The one-dimensional exponential model of H₃⁺

Two electrons on a continuous line repel by w(r) = exp(−r/3), in atomic units. Fixed nuclei of charges 1, 1 and 1 at x = −1.5, 0 and 1.5 attract each with v(x) = −exp(−|x + 1.5|/3) − exp(−|x|/3) − exp(−|x − 1.5|/3). E is the lowest singlet. Nuclear repulsion is not included.

Bounds, including those on v, orbital energies and Onsager's cost, are rounded outwards (lower ones down, upper ones up). Gaps and the percentage recovered come from the printed numbers.

Cutting the line at ±8 with Neumann conditions can only lower E, and v ≥ −0.227 outside. With one or two electrons out there, their repulsion dropped and the rest bounded as below, the energy is at least −1.900 − 0.227 = −2.127 or −2 × 0.227 = −0.454. So a lower bound for |x| < 8 holds on the whole line, up to −2.127.

At the nuclei, v(0) = −exp(−0.5) − 1 − exp(−0.5) = −2.213 and v(1.5) = −exp(−1) − exp(−0.5) − 1 = −1.974. Inside the cuts, orbitals 1 to 5 have energies of at least −1.900, −1.441, −1.014, −0.685, −0.464. Dropping w gives E ≥ −2 × 1.900 = −3.800.

Onsager: w is positive definite, so the two electrons with countercharges 0.5, 0.8 and 0.5 at −1.5, 0 and 1.5 have energy ≥ 0, self-terms included. In place of their repulsion, v becomes −0.5 exp(−|x + 1.5|/3) − 0.2 exp(−|x|/3) − 0.5 exp(−|x − 1.5|/3), at a cost of ½(2 + 0.5² + 0.8² + 0.5²)w(0) + 0.8w(1.5) + 0.25w(3) ≤ 2.148. The new levels inside the cuts give E ≥ −2 × 0.686 − 2.148 = −3.520, recovering 42% of w's effect (about 0.666).

A preliminary trial state gives E ≤ −3.13. Bazley's inequality w ≥ P[P(w + c)⁻¹P]⁻¹P − c holds for any projection P and shift c > 0. If P keeps the orbital products with energy under the cutoff −3.13 + c, all others stay at or above −3.13, and a finite matrix gives the bound. For the orbitals (1,1) alone, ⟨w⟩ ≈ 0.703 would become 1/1.162 − 0.2 ≈ 0.661 at c = 0.2. The cutoff −2.93 keeps (1,1) and (1,2), where 1/(w + 0.2) ≈ [[1.162, 0], [0, 1.174]]. From unrounded entries and orbital energies, H becomes [[−3.139, 0], [0, −2.688]], which gives −3.139. The best trial state's main configurations in the first eight orbitals have these uncertified weights.
orbitals | energy | in that matrix's lowest state | in the best trial state
(1,1) | −2 × 1.900 = −3.800 | 1.0000 | 0.9491
(1,3) | −1.900 − 1.014 = −2.914 | left out | 0.0262
(2,2) | −2 × 1.441 = −2.882 | left out | 0.0238
(1,5) | −1.900 − 0.464 = −2.364 | left out | 0.0002
(2,4) | −1.441 − 0.685 = −2.126 | left out | 0.0002
all others | – | under 0.0005 | 0.0005

Rayleigh–Ritz with walls at ±8 gives upper bounds, and gaps are relative to w's effect, 0.666.
c | cutoff | Neumann states | lower | upper | gap | time
0.2 | −2.93 | 2 | −3.139 | −3.096 | 6.5% | 40 ms
0.7 | −2.43 | 6 | −3.1353 | −3.1328 | 0.38% | 30 ms
1.5 | −1.63 | 15 | −3.13457 | −3.13379 | 0.12% | 20 ms
3 | −0.13 | 46 | −3.13433 | −3.13408 | 0.038% | 40 ms
10 | 6.87 | 201 | −3.134232 | −3.134212 | 0.0030% | 60 ms
Neumann cuts at ±3 give −3.199 inside and −3.115 outside, and walls there give −3.071. Neumann cuts at ±5 give −3.135 inside and −2.515 outside, and walls there give −3.133. Altogether −3.134232 ≤ E ≤ −3.134212.

Moving the three nuclei gives:
spacings | nuclear repulsion | that plus E
0.5, 0.5 | 2w(0.5) + w(1) = 2.4095 | [−1.25985, −1.25984]
1, 1 | 2w(1) + w(2) = 1.9465 | [−1.47201, −1.47199]
1.5, 1.5 | 2w(1.5) + w(3) = 1.5809408 | [−1.553292, −1.553271]
2, 2 | 2w(2) + w(4) = 1.2904 | [−1.57271, −1.57269]
3, 3 | 2w(3) + w(6) = 0.8711 | [−1.54273, −1.54272]
So along this path the total has a local minimum between (1.5, 1.5) and (3, 3).